Three different atoms in a one-dimensional trap

Atoms A, B and C of masses 1, 1 and 3 move on a continuous line, each in a harmonic trap with ħ = ω = 1. Pairs repel by gδ(x − x′), with g(AB) = 10, g(AC) = 1 and g(BC) = 3. E is the lowest level of odd parity of the internal motion, without the centre of mass's ½.

Bounds are rounded outwards (lower ones down, upper ones up). Gaps come from the printed numbers.

In mass-scaled coordinates this is a plane oscillator, where a pair of reduced mass μ makes a δ line of strength γ = g√μ: 10√(1/2) = 7.0711 for AB, 1√(3/4) = 0.86603 for AC and 3√(3/4) = 2.5981 for BC. Each ordering fills a wedge of angle φ, with cos²φ = (1/2) × (3/4)/1² = 3/8 (52.24°) for BAC, cos²φ = (1/2) × (3/4)/1² = 3/8 (52.24°) for ABC and cos²φ = (3/4) × (3/4)/3² = 1/16 (75.52°) for ACB. Free levels are 2, 2, 4, 4, 4, 4, 6, 6, …, and hard cores on all three pairs give 1 + 180°/75.52° in ACB, so 2 ≤ E ≤ 3.384.

In the free states with (1, 0) and (0, 1) quanta along and across AB, √π V = 7.0711 × [[1, 0], [0, 0]] + 0.86603 × [[3/8, 0.4841], [0.4841, 5/8]] + 2.5981 × [[3/8, −0.4841], [−0.4841, 5/8]] ≈ [[8.370, −0.838], [−0.838, 2.165]], with eigenvalues 2.054 and 8.481, so first order estimates 2 + 2.054/√π = 3.159.

Weinstein weakens each line by letting it act on only n Hermite modes. With G their free resolvent, each negative eigenvalue of 1/γ + G(ε) is a level lifted above ε. Take ε = 2.63 and the mode x exp(−x²/2), which leaves 1.13 for the motion across. On one line G = Γ(−0.315)/2Γ(0.185) = −0.4211. Between lines whose directions differ by θ, √π G = Σⱼ C(2j, j) 4⁻ʲ cos²ʲ⁻¹θ (cos²θ − 2j sin²θ)/(2j + 2 − ε):
AB and AC, θ = 52.24°: √(3/8) × [−1/0.63 − (7/16)/1.37 − (153/512)/3.37 − (1215/8192)/5.37 − 0.0667/7.37 + …], so the whole series gives G = −0.7037
AB and BC, θ = 52.24°: √(3/8) × [−1/0.63 − (7/16)/1.37 − (153/512)/3.37 − (1215/8192)/5.37 − 0.0667/7.37 + …], so G = −0.7037
AC and BC, θ = 180° − 75.52°: −√(1/16) × [−1/0.63 − (29/32)/1.37 − (177/2048)/3.37 − 0.00679/5.37 − 0.000497/7.37 + …], so G = 0.3210.
On AB, AC and BC, 1/γ + G = [[0.1414 − 0.4211, −0.7037, −0.7037], [−0.7037, 1.1547 − 0.4211, 0.3210], [−0.7037, 0.3210, 0.3849 − 0.4211]], with eigenvalues −0.953, −0.0067 and 1.38. Of two free levels under 2.63, none can stay, so E ≥ 2.63. At 2.68, [[−0.204, −0.668, −0.668], [−0.668, 0.809, 0.308], [−0.668, 0.308, 0.039]] lifts one of two, too few.

Rayleigh–Ritz with polynomials in each wedge's polar coordinates gives upper bounds. Gaps are relative to the shift from 2, about 0.638.
n | trial functions | lower | upper | gap | time
1 | 6 | 2.63 | 2.75 | 19% | 70 ms
2 | 18 | 2.6373 | 2.6396 | 0.36% | 0.13 s
4 | 60 | 2.63785 | 2.63801 | 0.025% | 0.15 s
8 | 126 | 2.637959 | 2.637988 | 0.0045% | 0.22 s
16 | 270 | 2.6379805 | 2.6379865 | 0.00094% | 0.42 s
32 | 432 | 2.6379851 | 2.6379865 | 0.00022% | 0.90 s
So 2.6379851 ≤ E ≤ 2.6379865. Eight modes give 2.303 without AB (whose trial ⟨V⟩ is 0.008), 2.274 without AC (whose trial ⟨V⟩ is 0.241) and 2.178 without BC (whose trial ⟨V⟩ is 0.120).

The same methods enclose the other low levels of this symmetry.
level | free | bounds (lower at n = 8) | all cores hard
second | 2 | [3.569100, 3.569181] | 1 + 180°/52.24° ≈ 4.446 in BAC
third | 4 | [4.142498, 4.142503] | 1 + 180°/52.24° ≈ 4.446 in ABC
fourth | 4 | [4.577795, 4.577876] | 3 + 180°/75.52° ≈ 5.383 in ACB
fifth | 4 | [5.110713, 5.110717] | 1 + 360°/75.52° ≈ 5.767 in ACB
sixth | 4 | [5.48811, 5.48848] | 3 + 180°/52.24° ≈ 6.446 in BAC

Scaling all couplings:
g(AB), g(AC), g(BC) | lower at n = 16 | upper
1, 0.1, 0.3 | 2.1062011 | 2.1062013
5, 0.5, 1.5 | 2.4059748 | 2.4059770
20, 2, 6 | 2.8973866 | 2.8973963
100, 10, 30 | 3.2728255 | 3.2728350